Bounds on the spin states of two spin-3/2 ions joined by a ligand at 135°

The cluster has eight orbitals and 10 electrons, with model parameters in eV:
- ions A and B: orbitals d₁, d₂ and d₃ at ε = −4.6; U = 4, J = 0.6
- ligand L: orbitals x and y at ε = −8; U = 4, J = 0.8
Each atom has Σ εᵢnᵢ + U Σ nᵢ↑nᵢ↓, plus Kanamori's (U − 5J/2)nᵢnⱼ − 2J Sᵢ·Sⱼ + J(c†ᵢ↑c†ᵢ↓cⱼ↓cⱼ↑ + h.c.) for each pair of its orbitals. The hopping −t Σσ (c†ᵢσ cⱼσ + h.c.) has t = 0.55 for A(d₁)–L(x); t = −0.55 for B(d₁)–L(x); t = 0.23 for A(d₁)–L(y) and B(d₁)–L(y).

E(S) is this finite model's lowest energy with total spin S, measured from −30.4 eV, the rounded minimum without hopping. Which spin is lowest, and how much of the Hilbert space does a proof need?

Bounds are rounded outwards (lower ones down, upper ones up, after a tiny safety margin that can shift even round values). Differences and percentages come from the printed numbers, and those marked ≤ are rounded up.

Write n(s) for an atom with n electrons and spin s. The atomic multiplets used below are
- A and B: 2(1) at −7; 2(0) at −5.8; 3(3/2) at −7.2; 3(1/2) at −5.4; 4(1) at −2.2; 4(0) at −1
- L: 2(1) at −14.4; 2(0) at −12.8 and −11.2; 3(1/2) at −16; 4(0) at −16

Sort the states of spin S into classes by the multiplet on each atom, merging classes that differ by a symmetry of the bond pattern. If a state's parts have lengths xₖ, then ⟨H⟩ ≥ Σ fₖxₖ² − 2Σ τₖₗxₖxₗ, where fₖ is class k's atomic energy and τₖₗ, for l < k, is the norm of the hopping between two classes. So this comparison matrix's lowest eigenvalue bounds E(S) from below. H also conserves the parity of the electron count in each of {A(d₁), L(x), L(y), B(d₁)}, A(d₂), A(d₃), B(d₂) and B(d₃), so each parity sector can have its own matrix, and E(S) is at least the least of their bounds. Numerically a lowest state lies in (even, odd, odd, odd, odd) for S = 0 and 3. There the matrix has 13 classes for S = 0 and three classes for S = 3.

class | A L B | f | τ to earlier rows, S = 0 | τ to earlier rows, S = 3 | x² at the bound, S = 0 | true weight
1 | 3(3/2) 4(0) 3(3/2) | 0 | – | – | 0.971 | 0.973
2 | 3(1/2) 4(0) 3(1/2) | 3.6 | – | no such state | <10⁻⁵ | <10⁻⁵
3 | 4(1) 3(1/2) 3(3/2) | 5 | 0.843 to 1 | 0.843 to 1 | 0.028 | 0.027
4 | 4(1) 4(0) 2(1) | 5.2 | 0.688 to 3 | no such state | 0.0005 | 0.0002
5 | 4(1) 3(1/2) 3(1/2) | 6.8 | 0.843 to 2, 0.487 to 4 | no such state | 0.00001 | <10⁻⁵
6 | 4(0) 4(0) 2(0) | 7.6 | – | no such state | <10⁻⁵ | <10⁻⁵
7 | 4(0) 3(1/2) 3(1/2) | 8 | 0.843 to 2, 0.843 to 6 | no such state | <10⁻⁵ | <10⁻⁵
8 | 4(1) 2(1) 4(1) | 11.6 | 0.487 to 3, 0.688 to 5 | 0.843 to 3 | 0.00005 | 0.00002
9 | 4(1) 2(1) 4(0) | 12.8 | 0.596 to 5, 0.596 to 7 | no such state | <10⁻⁵ | <10⁻⁵
10 | 4(1) 2(0) 4(1) | 13.2 | 0.688 to 3, 0.487 to 5 | no such state | 0.00008 | 0.00007
11 | 4(1) 2(0) 4(1) | 14.8 | 0.688 to 3, 0.487 to 5 | no such state | 0.00006 | 0.00003
12 | 4(0) 2(0) 4(0) | 15.6 | 0.843 to 7 | no such state | <10⁻⁵ | <10⁻⁵
13 | 4(0) 2(0) 4(0) | 17.2 | 0.843 to 7 | no such state | <10⁻⁵ | <10⁻⁵

With their entries unrounded, the matrices' lowest eigenvalues are at least −0.14319 and −0.13994. Next, keep all states below a cut in f. Alone they give an upper bound. Keeping their coupling to the rest, whose own block is replaced by floors from its comparison matrix, gives a lower bound. For S = 0 the cuts keep 1, 1, 86, 441 and 739 of 1176 states. The last row is a verified diagonalization, and the others took 20 s in all.

method | E(0) | E(1) | E(2) | E(3)
classes by charge alone | ≥ −0.28475 | ≥ −0.28475 | ≥ −0.21630 | ≥ −0.14063
classes by multiplet | ≥ −0.14401 | ≥ −0.15495 | ≥ −0.15513 | ≥ −0.14063
classes by multiplet and parity | ≥ −0.14319 | ≥ −0.14975 | ≥ −0.15000 | ≥ −0.13994
cut at 1 eV | [−0.144, 0.001] | [−0.150, 0.001] | [−0.150, 0.001] | [−0.140, 0.001]
cut at 3 eV | [−0.144, 0.001] | [−0.150, 0.001] | [−0.150, 0.001] | [−0.140, 0.001]
cut at 6 eV | [−0.14121, −0.13950] | [−0.14305, −0.13930] | [−0.14153, −0.13891] | [−0.13915, −0.13833]
cut at 10 eV | [−0.14119, −0.13950] | [−0.14085, −0.13931] | [−0.14017, −0.13892] | [−0.13915, −0.13833]
cut at 16 eV | [−0.14119, −0.14118] | [−0.14085, −0.14084] | [−0.14017, −0.14016] | [−0.13915, −0.13914]
all states | [−0.141182, −0.141181] | [−0.140844, −0.140843] | [−0.140166, −0.140165] | [−0.139147, −0.139146]

For S = 0 the multiplet bound in the sector shown misses the last row's upper end by 0.002009 eV, or 1.4% of |E(0)|, which measures the gain from hopping. Making the true state's couplings between classes all negative changes nothing, so the slack comes from its parts not attaining the norms and floors. The ground state is a singlet, and the triplet is 0.337 to 0.339 meV higher. Given its upper bound, the rows down to the cut at 10 eV already exclude the other spins shown. Comparing the bounds by multiplet and parity with each other would wrongly favour S = 2. Successive intervals from S = 0 are in the ratio 1 : 2.01 : 3.01, where a Heisenberg coupling gives 1 : 2 : 3 and pure double exchange gives equal ones.

With every hopping scaled, the bound by multiplet and parity and a numerical eigenvector give these brackets.

factor | E(0) | E(1) | E(2) | E(3) | width/|E(0)|
0.25 | [−0.00889, −0.00888] | [−0.00892, −0.00887] | [−0.00892, −0.00887] | [−0.00888, −0.00887] | ≤0.12%
0.5 | [−0.03561, −0.03547] | [−0.03600, −0.03545] | [−0.03602, −0.03541] | [−0.03540, −0.03534] | 0.39%
1.5 | [−0.3249, −0.3150] | [−0.361, −0.313] | [−0.361, −0.310] | [−0.3091, −0.3054] | 3.1%
2 | [−0.584, −0.553] | [−0.704, −0.549] | [−0.697, −0.540] | [−0.537, −0.526] | 5.6%